Is the CCSD density matrix that of any state? Dichlorodifluoromethane (CCl₂F₂) with C–F at 2.7 Å, (8e, 8o)

The model geometry is C2v, with these bond lengths in Å: each C–F 1.33; each C–Cl 1.77. Angles: F1–C–F2 107°, Cl1–C–Cl2 111°. From there C–F1 and C–F2 are set to 2.7 Å, the pieces moving rigidly. H is the Coulomb Hamiltonian of 8 electrons in the 8 natural orbitals of a ¹A₁ CASSCF/6-31G solution, with 25 inner orbitals (10 a₁, 3 a₂, 7 b₁, 5 b₂) kept full. This finite model is defined by its integrals in double precision, and its lower bounds say nothing about the continuum.

Orbitals (C2v labels; main atomic weights):
1 (a₁): σ(C–Cl); Cl 3p 47%, C 2s 43%
2 (b₁): σ(C–Cl); Cl 3p 63%, C 2p 36%
3 (a₁): mixed; C 2p 43%, C 2s 30%
4 (b₂): σ(C–F); F 2p 90%, C 2p 9%
5 (a₁): σ*(C–F); F 2p 84%
6 (b₂): σ*(C–F); C 2p 79%, F 2p 10%
7 (a₁): σ*(C–Cl); Cl 3p 42%, C 2p 35%
8 (b₁): σ*(C–Cl); C 2p 57%, Cl 3p 35%

The determinant Φ with occupations |22220000⟩ lies at −1155.0034 hartree. E is H's lowest singlet eigenvalue, in millihartree (mEh) from there, and −E will be called the correlation energy. Which positivity conditions do the CCSD moments break, and does that take the CCSD energy below E?

Energy bounds are rounded outwards (lower ones down, upper ones up), and the Hartree–Fock, MP2, CCSD and CCSD(T) energies towards E. The bounds' gaps, and the percentages that follow, come from the printed numbers.

⟨H⟩ is linear in the one- and two-electron density matrices (the moments), so its minimum under conditions that every state obeys is a lower bound, here certified in interval arithmetic. The minimizing moments are called the optimum. With annihilators a, occupations n = a†a and their total N, ⟨B†B⟩ ≥ 0 for any linear combination B of monomials aa (D), a†a† (Q) or a†a (G). For aaa (T1) or a†aa (T2), the three-electron terms cancel in ⟨B†B + BB†⟩ ≥ 0. The moments are spin-invariant, and obey the sum rules ⟨X(N − 8)⟩ = ⟨XS_z⟩ = 0 for X = 1 or a†a.

Full CI (492 ¹A₁ functions) gives a state Ψ with the leading weights |22220000⟩ 0.404, |22202000⟩ 0.259, |22111100⟩ 0.226, |22002200⟩ 0.018, |22012100⟩ 0.013, |22101200⟩ 0.012. Another singlet lies only about 17 mEh higher, so an optimum may resemble a mixture of states more than Ψ. Ψ proves E ≤ −418.591 and is numerically exact, so a lower bound's gap to that is its own slack. MP2, CCSD (iterated from the CISD amplitudes) and CCSD(T) are floating-point values for the same H, on the restricted Hartree–Fock solution that Φ relaxes to. Its HOMO–LUMO gap is 0.20 hartree. In mEh from Φ, it lies at −15.635, MP2 at −311.793, CCSD at −421.573 and CCSD(T) at −445.386.

The CCSD moments are symmetrized matrix elements between its left (Λ) and right states. They obey the sum rules and give its energy, but since the two states differ, squares need not be positive. Like the optima, they are uncertified. In this selection, n with no arrow counts both spins, and S is an orbital's spin.
rounded mean of | Ψ | CCSD | DQG+T1+T2 | DQG
n₁ | 1.969 | 1.976 | 1.966 | 1.948
n₂ | 1.962 | 1.968 | 1.959 | 1.946
n₃ | 1.638 | 1.642 | 1.620 | 1.544
n₄ | 1.135 | 0.985 | 1.141 | 1.185
n₅ | 0.871 | 1.008 | 0.865 | 0.826
n₆ | 0.346 | 0.359 | 0.364 | 0.434
n₇ | 0.041 | 0.032 | 0.044 | 0.063
n₈ | 0.038 | 0.030 | 0.041 | 0.055
a†₅↑a†₅↓a₄↓a₄↑ | −0.349 | −0.436 | −0.335 | −0.312
a†₆↑a†₆↓a₃↓a₃↑ | −0.128 | −0.295 | −0.125 | −0.104
a†₈↑a†₈↓a₂↓a₂↑ | −0.081 | −0.081 | −0.082 | −0.088
S₅·S₆ | −0.141 | −0.095 | −0.148 | −0.176
S₃·S₄ | −0.140 | −0.094 | −0.148 | −0.175

An eigenvalue is the least value of a condition's mean square over B with coefficients of norm 1. For the CCSD moments:
condition | eigenvalue | its operator B
D | −0.061 | 0.63 a₆↓a₆↑ − 0.51 a₄↓a₄↑ − 0.47 a₅↓a₅↑ + 0.25 a₃↓a₃↑ − 0.16 a₆↓a₄↑ + …
Q | −0.061 | 0.64 a†₃↑a†₃↓ − 0.49 a†₅↑a†₅↓ − 0.42 a†₄↑a†₄↓ + 0.26 a†₆↑a†₆↓ + 0.20 a†₃↑a†₅↓ + …
G | −0.064 | 0.47 a†₃↑a₅↑ + 0.47 a†₃↓a₅↓ + 0.37 a†₄↑a₆↑ + 0.37 a†₄↓a₆↓ − 0.28 a†₆↑a₄↑ + …
T1 | −0.067 | 0.66 a₆↑a₅↓a₅↑ + 0.44 a₆↑a₄↓a₄↑ − 0.34 a₆↑a₃↓a₃↑ − 0.30 a₆↑a₅↓a₃↑ + 0.29 a₆↑a₅↑a₃↓ + …
T2 | −0.12 | 0.46 a†₄↓a₅↓a₅↑ − 0.35 n₅↓a₄↑ − 0.35 n₅↑a₄↑ + 0.30 n₄↓a₄↑ − 0.27 n₆↑a₄↑ + …

CCSD violates D, for example on orbitals 4 [σ(C–F)] and 5 [σ*(C–F)]. Take B₁ = a₅↓a₅↑ and B₂ = a₄↓a₄↑.
rounded mean of | Ψ | CCSD
B₁†B₁ = n₅↑n₅↓ | 0.308 | 0.406
B₂†B₂ = n₄↑n₄↓ | 0.440 | 0.393
B₁†B₂ = a†₅↑a†₅↓a₄↓a₄↑ | −0.349 | −0.436
In the last column the cross term's size exceeds the Cauchy–Schwarz limit √(0.406×0.393) = 0.399. For B = B₁ + B₂, ⟨B†B⟩ = 0.406 + 0.393 − 2×0.436 = −0.073, against 0.050 in Ψ.

CCSD violates Q, for example on orbitals 3 [mixed] and 6 [σ*(C–F)]. Take B₁ = a†₆↑a†₆↓ and B₂ = a†₃↑a†₃↓.
rounded mean of | Ψ | CCSD
B₁†B₁ = (1−n₆↑)(1−n₆↓) = 1 − n₆↑ − n₆↓ + n₆↑n₆↓ | 0.700 | 0.722
B₂†B₂ = (1−n₃↑)(1−n₃↓) = 1 − n₃↑ − n₃↓ + n₃↑n₃↓ | 0.051 | 0.078
B₁†B₂ = a₆↓a₆↑a†₃↑a†₃↓ = a†₃↑a†₃↓a₆↓a₆↑ | −0.128 | −0.295
In the last column the cross term's size exceeds the Cauchy–Schwarz limit √(0.722×0.078) = 0.237. For B = B₁ + 2B₂, ⟨B†B⟩ = 0.722 + 4×0.078 − 4×0.295 = −0.146, against 0.392 in Ψ.

CCSD violates G, for example on orbitals 3 [mixed], 4 [σ(C–F)] and 5, 6 [σ*(C–F)]. Take B₁ = a†₆↑a₃↓, B₂ = a†₄↑a₅↓ and B₃ = a†₃↑a₆↓.
rounded mean of | Ψ | CCSD
B₁†B₁ = n₃↓(1−n₆↑) = n₃↓ − n₃↓n₆↑ | 0.764 | 0.789
B₂†B₂ = (1−n₄↑)n₅↓ = n₅↓ − n₄↑n₅↓ | 0.380 | 0.477
B₃†B₃ = (1−n₃↑)n₆↓ = n₆↓ − n₃↑n₆↓ | 0.118 | 0.148
B₁†B₂ = a†₃↓a₆↑a†₄↑a₅↓ = −a†₃↓a†₄↑a₆↑a₅↓ | −0.210 | −0.194
B₁†B₃ = a†₃↓a₆↑a†₃↑a₆↓ = −a†₃↑a†₃↓a₆↓a₆↑ | 0.128 | 0.295
B₂†B₃ = a†₅↓a₄↑a†₃↑a₆↓ = −a†₃↑a†₅↓a₆↓a₄↑ | −0.168 | −0.241
For B = B₁ − B₂ − 3B₃, the last column gives ⟨B†B⟩ = 0.789 + 0.477 + 9×0.148 + 2×0.194 − 6×0.295 − 6×0.241 = −0.230, against 0.850 in Ψ.

CCSD violates T1, for example on orbitals 3 [mixed], 4 [σ(C–F)] and 5 [σ*(C–F)]. Take B₁ = a₅↓a₅↑a₃↑ and B₂ = a₄↓a₄↑a₃↑ (braces are anticommutators).
rounded mean of | Ψ | CCSD
{B₁†, B₁} = n₃↑n₅↑n₅↓ + (1−n₃↑)(1−n₅↑)(1−n₅↓) = 1 − n₃↑ − n₅↑ − n₅↓ + n₃↑n₅↑ + n₃↑n₅↓ + n₅↑n₅↓ | 0.280 | 0.495
{B₂†, B₂} = n₃↑n₄↑n₄↓ + (1−n₃↑)(1−n₄↑)(1−n₄↓) | 0.448 | 0.315
{B₁†, B₂} = [n₃↑ + (1−n₃↑)]a†₅↑a†₅↓a₄↓a₄↑ = a†₅↑a†₅↓a₄↓a₄↑ | −0.349 | −0.436
In the last column the cross term's size exceeds the Cauchy–Schwarz limit √(0.495×0.315) = 0.395. For B = B₁ + B₂, ⟨B†B + BB†⟩ = 0.495 + 0.315 − 2×0.436 = −0.062, against 0.030 in Ψ.

CCSD violates T2, for example on orbitals 4 [σ(C–F)] and 5, 6 [σ*(C–F)]. Take B₁ = a†₆↓a₅↓a₅↑ and B₂ = a†₆↓a₄↓a₄↑.
rounded mean of | Ψ | CCSD
{B₁†, B₁} = n₅↑n₅↓(1−n₆↓) + (1−n₅↑)(1−n₅↓)n₆↓ = n₆↓ + n₅↑n₅↓ − n₅↑n₆↓ − n₅↓n₆↓ | 0.296 | 0.485
{B₂†, B₂} = n₄↑n₄↓(1−n₆↓) + (1−n₄↑)(1−n₄↓)n₆↓ | 0.466 | 0.310
{B₁†, B₂} = [(1−n₆↓) + n₆↓]a†₅↑a†₅↓a₄↓a₄↑ = a†₅↑a†₅↓a₄↓a₄↑ | −0.349 | −0.436
In the last column the cross term's size exceeds the Cauchy–Schwarz limit √(0.485×0.310) = 0.388. For B = B₁ + B₂, ⟨B†B + BB†⟩ = 0.485 + 0.310 − 2×0.436 = −0.077, against 0.064 in Ψ.

The lower bounds L are:
conditions | L | gap over −E | seconds
DQ | −1484.909 | 255% | 0.1
DQG | −448.772 | 7.2% | 0.4
DQG+T1 | −430.006 | 2.7% | 0.8
DQG+T1+T2 | −420.242 | 0.39% | 3.1
Each comes with an identity ⟨H⟩ − L = a sum of squares, which holds for any moments that obey the sum rules. Split by condition, the certificates found give, in mEh:
certificate | moments | D | Q | G | T1 | T2 | rounding | ⟨H⟩ − L
DQ | Ψ | 573.099 | 493.217 | – | – | – | 0.002 | 1066.318
DQ | CCSD | 588.981 | 474.354 | – | – | – | 0.001 | 1063.336
DQG | Ψ | 4.637 | 5.423 | 20.120 | – | – | 0.001 | 30.181
DQG | CCSD | 8.569 | 0.892 | 17.737 | – | – | 0.001 | 27.199
DQG+T1 | Ψ | 0.204 | 1.057 | 3.157 | 6.996 | – | 0.001 | 11.415
DQG+T1 | CCSD | −1.035 | −9.089 | 4.964 | 13.592 | – | 0.001 | 8.433
DQG+T1+T2 | Ψ | 0.085 | 0.193 | 0.329 | 0.113 | 0.931 | 0.000 | 1.651
DQG+T1+T2 | CCSD | 0.910 | −4.456 | 1.708 | 0.305 | 0.202 | 0.000 | −1.331

Only DQG+T1+T2 shows that CCSD is below E, and puts it at least 1.331 mEh below (about 0.32% of −E). The most negative term of the DQG+T1+T2 certificate is from Q. DQG+T1 already shows that CCSD(T) is below E, and DQG+T1+T2 puts it at least 25.144 mEh below (about 6.0% of −E). MP2 is at least 106.798 mEh above E (about 26% of −E).